⁷³Kr in the p3/2–f5/2–p1/2 shell model with pairing and quadrupole forces, spin 1/2

⁷³Kr is modelled as eight protons and nine neutrons outside an inert ⁵⁶Ni core, in the finite basis of the orbits 1p3/2, 0f5/2 and 1p1/2 at ε = 0, 0.8 and 1.1 MeV. They interact only through isovector pairing of time-reversed states, with G = 0.3 MeV (so that a J = 0 pair in one orbit gains (j + ½)G), and the force −0.05 MeV·(r₁r₂/b²)² P₂(cos θ₁₂) between distinct nucleons, for oscillator orbitals of length b. Bound E, the lowest of the 1,089 levels with spin I = 1/2.

Bounds are rounded outwards (lower ones down, upper ones up). Gaps come from the printed numbers, and each set of other percentages is rounded to sum to 100%, counting any unlisted rest.

Diagonal elements of the interaction V, in MeV:
p3/2–p3/2, J = 0…3: −0.80, −0.04, 0.12, −0.04
p3/2–f5/2, J = 1…4: −0.17, 0.05, 0.10, −0.07 (T = 0) and −0.15, −0.004, 0.15, −0.04 (T = 1)
p3/2–p1/2, J = 1, 2: −0.20, −0.04 (T = 0) and 0.20, 0.04 (T = 1)
f5/2–f5/2, J = 0…5: −1.13, −0.15, −0.02, 0.10, 0.12, −0.08
f5/2–p1/2, J = 2, 3: 0.03, −0.14 (T = 0) and −0.03, 0.14 (T = 1)
p1/2–p1/2, J = 0, 1: −0.30, 0
Between J = 0 pairs in p3/2, f5/2, p1/2, V ≈ [−0.80, −0.78, −0.71; −0.78, −1.13, −0.76; −0.71, −0.76, −0.30].

Average over all determinants of protons (p3/2)⁴ (f5/2)⁴, neutrons (p3/2)⁴ (f5/2)⁵. Pair counts times means of the unrounded V, isospin 0 then 1, are 10·(−0.0405) + 18·(−0.0325) for p3/2–p3/2, 18·(−0.0100) + 54·0.0100 for p3/2–f5/2 and (35/3)·(−0.0331) + (73/3)·(−0.0137) for f5/2–f5/2. With Σε = 7.2, this centroid, taken without regard to spin, is 5.85.

H is the sum over 136 pairs of V + (ε₁ + ε₂)/16, whose lowest eigenvalues, with their (J, T), are at least −2.233 (0, 1), −0.443 (1, 0), −0.367 (1, 0), −0.307 (2, 0) and −0.289 (2, 1). So E ≥ 136·(−2.233) ≥ −303.69. By Sasaki's bound one pair state holds at most (17 − 1)/2 = 8 pairs, so filling the multiplets gives E ≥ 24·(−2.233) + 24·(−0.443) + 24·(−0.367) + 40·(−0.307) + 24·(−0.289) ≥ −92.25.

Minimizing ⟨H⟩ over two-body density matrices that obey necessary conditions gives a lower bound. Coupled to good angular momentum, the matrix has 63 entries, with ⟨I²⟩ = 3/4 and ⟨T²⟩ ≥ 3/4. D, Q and G require ⟨O†O⟩ ≥ 0 for O = aa, a†a† and a†a, and T1 and T2 require ⟨O†O + OO†⟩ ≥ 0 for a†a†a† and a†a†a, in blocks labelled by the rank and isospin of O. Where a row's optimum clearly violates a block not yet imposed, one is named.
conditions | blocks, largest size | E ≥ | gap | violated eigenvalue | time
D | 10, 5 | −181.91 | 5555% | G(1, 0): −19 | 30 ms
DQ | 20, 5 | −23.56 | 786% | G(1, 0): −2.5 | 50 ms
DG | 22, 8 | −3.43 | 180% | Q(3, 0): −0.20 | 80 ms
DQG | 32, 8 | −1.02 | 107% | T2(1/2, 1/2): −0.18 | 90 ms
+T1 | 45, 22 | −0.90 | 103% | T2(1/2, 1/2): −0.13 | 0.2 s
+T2 | 60, 66 | 0.61 | 58% | – | 1 s
From above, diagonalization (13,029 states, 5 s) gives 2.53. So 0.61 ≤ E ≤ 2.53 MeV, with the lower bound from the +T2 row, whose own certificate isn't printed. Gaps to that upper bound are shares of 3.32 MeV, the trial state's gain below the centroid.

In the trial state, the DQG certificate's squares make up its gap of 3.55 MeV (G 72%, Q 28%). Of its 12 G blocks, these matter most. Listed, from unrounded values, are the lowest eigenvalue at the DQ optimum, the MeV lost if the block is dropped, its squares' value in the trial state, and the main transitions in its leading square.
block | eigenvalue | loss | value | transitions
(1, 0) | −2.50 | 1.3 | 0.46 | 47% p3/2→p3/2, 28% f5/2→p3/2, 14% p3/2→f5/2
(3, 0) | −1.04 | 0.97 | 0.43 | 49% p1/2→f5/2, 19% f5/2→p1/2, 15% f5/2→f5/2
(2, 0) | −1.52 | 0.69 | 0.44 | 48% p1/2→f5/2, 22% f5/2→p1/2, 20% p1/2→p3/2
(1, 1) | −0.69 | 0.28 | 0.58 | 37% f5/2→p3/2, 22% p1/2→p1/2, 16% f5/2→f5/2
(5, 0) | −0.39 | 0.16 | 0.05 | 100% f5/2→f5/2
(4, 0) | −0.65 | 0.064 | 0.05 | 63% f5/2→p3/2, 37% p3/2→f5/2
(3, 1) | −0.19 | 0.052 | 0.42 | 68% p1/2→f5/2, 14% f5/2→p1/2, 12% f5/2→f5/2

The orbits' occupations (uncertified), and the number of pairs in the fullest J = 0 isotriplet:
optimum | p3/2 | f5/2 | p1/2 | pairs
DQ | 6.46 | 8.54 | 2.00 | 15.69
DQG | 6.56 | 8.71 | 1.72 | 4.38
+T1 | 6.63 | 8.55 | 1.81 | 4.38
+T2 | 7.02 | 8.67 | 1.31 | 3.91
diagonalization | 7.27 | 8.02 | 1.71 | 3.74

The lowest level of each of these spins, with the same H, has these two lower bounds and upper bound:
I | DQG | +T2 | E ≤
1/2 | −1.02 | 0.61 | 2.53
3/2 | −0.95 | 0.66 | 2.98
5/2 | −0.81 | 0.87 | 2.24
7/2 | −0.54 | 1.21 | 3.53
9/2 | −0.17 | 1.68 | 3.95
11/2 | 0.30 | 2.27 | 4.54
13/2 | 0.87 | 3.01 | 4.43
These figures can't order I = 1/2, 3/2, 7/2 or 9/2 against I = 5/2. Above the I = 5/2 level, I = 13/2 lies at 0.77 to 3.56 and I = 11/2 lies at 0.03 to 3.67 MeV.